Ring puckering of 2,5-dihydro-1H-silole

Let x measure the puckering of the five-membered ring in 2,5-dihydro-1H-silole (SMILES C1=CC[SiH2]C1), as mass-weighted distance from planarity along a relaxed path, in units of 1.7 √u Å. In cm⁻¹, on the whole line,

H = −5.83 d²/dx² + V, V = −61.2x² + 90.4x⁴.

V was fitted to MP2/def2-TZVP energies for |x| ≤ 1.5 (rms error 1 cm⁻¹); the rounded numbers define H. Bound the lowest even and odd levels, E₀ and E₁, and their difference δ. All claims are about this model, not about experiment.

Bounds, including derived ones and any figure marked "at most", are rounded outwards (lower ones down, upper ones up). Widths, ratios and the percentage come from the printed numbers.

V has minima of −10.36 at x = ±0.582, with harmonic quantum 53.43. A tangent to V as a function of x² is an oscillator that lies under it:

V ≈ −13.75 + 9.312x² + 90.4(x² − 0.39)².

Dropping the last term gives E₀ ≥ −6.4, from −13.75 + √(5.83·9.312). That falls short of the best upper bound below by 74% of the zero-point energy, 14.97. The tangent at x² = 0.57 gives E₁ ≥ 17.4, from −29.37 + 3√(5.83·41.856).

Bazley and Fox keep part of what was dropped: R² ≥ RPR for any projector P. For that take

V = −231.424 + 228.08x² + 90.4(x² − 1.6)².

Its oscillator has states |n⟩ at −231.424 + 36.4651(2n + 1), and R = x² − 1.6 has ⟨n|R|n⟩ = 0.07994(2n + 1) − 1.6 and ⟨n + 2|R|n⟩ = 0.07994√((n + 1)(n + 2)). The rest of V is 90.4R². With P on the first N states of a given parity, only finitely many levels move. For N = 1, R|0⟩ = −1.52|0⟩ + 0.1131|2⟩, so the even block is

[13.918, −15.535; −15.535, −47.943],

with lowest eigenvalue at least −51.63; the first unmoved even level is 96.76. The smaller of the two bounds E₀, and is still below the tangent bound. Upper ends in the table are Ritz values in the same N + 1 states.

N | E₀ | E₁ | δ | width/final δ | time
1 | [−52, 6] | [10, 32] | [4, 84] | 3.1 | 7 ms
2 | [4.43, 4.62] | [29.31, 30.32] | [24.6, 25.9] | 0.051 | 9 ms
3 | [4.47, 4.62] | [30.09, 30.30] | [25.47, 25.83] | 0.014 | 8 ms
4 | [4.6041, 4.6060] | [30.2729, 30.2773] | [25.6669, 25.6732] | 0.00025 | 9 ms
5 | [4.6049, 4.6060] | [30.2752, 30.2770] | [25.6692, 25.6721] | 0.00011 | 9 ms
6 | [4.605819, 4.605833] | [30.276769, 30.276861] | [25.67093, 25.67105] | 4.7×10⁻⁶ | 10 ms
7 | [4.605820, 4.605833] | [30.276835, 30.276849] | [25.671002, 25.671029] | 1.1×10⁻⁶ | 10 ms

The two brackets separate at N = 1. At N = 3 the lower bound on E₀ is off by at most 0.14 and the upper one by at most 0.015. The last row also gives E₂ in [75.91254, 75.91298] and E₃ in [129.03296, 129.03396]. Since E₀ > V(0) = 0, proved from N = 2 on, the ground state of 2,5-dihydro-1H-silole has its density's maximum at planarity, despite the barrier of 10.36 cm⁻¹.

With the same V and other masses, and R chosen afresh for each:

change | kinetic coefficient | N | E₀ | δ | lower end/25.671002
D for H throughout | 3.84 | 7 | [1.90947, 1.90949] | [17.739, 17.740] | 0.691
T for H throughout | 2.86 | 6 | [0.459767, 0.459792] | [13.464, 13.465] | 0.524

Gaps and ratios use the printed bounds unless stated. Intermediate decimals and uncertified values are each rounded from full precision. The final bounds are the row N = 7, and the worked block is the row N = 1.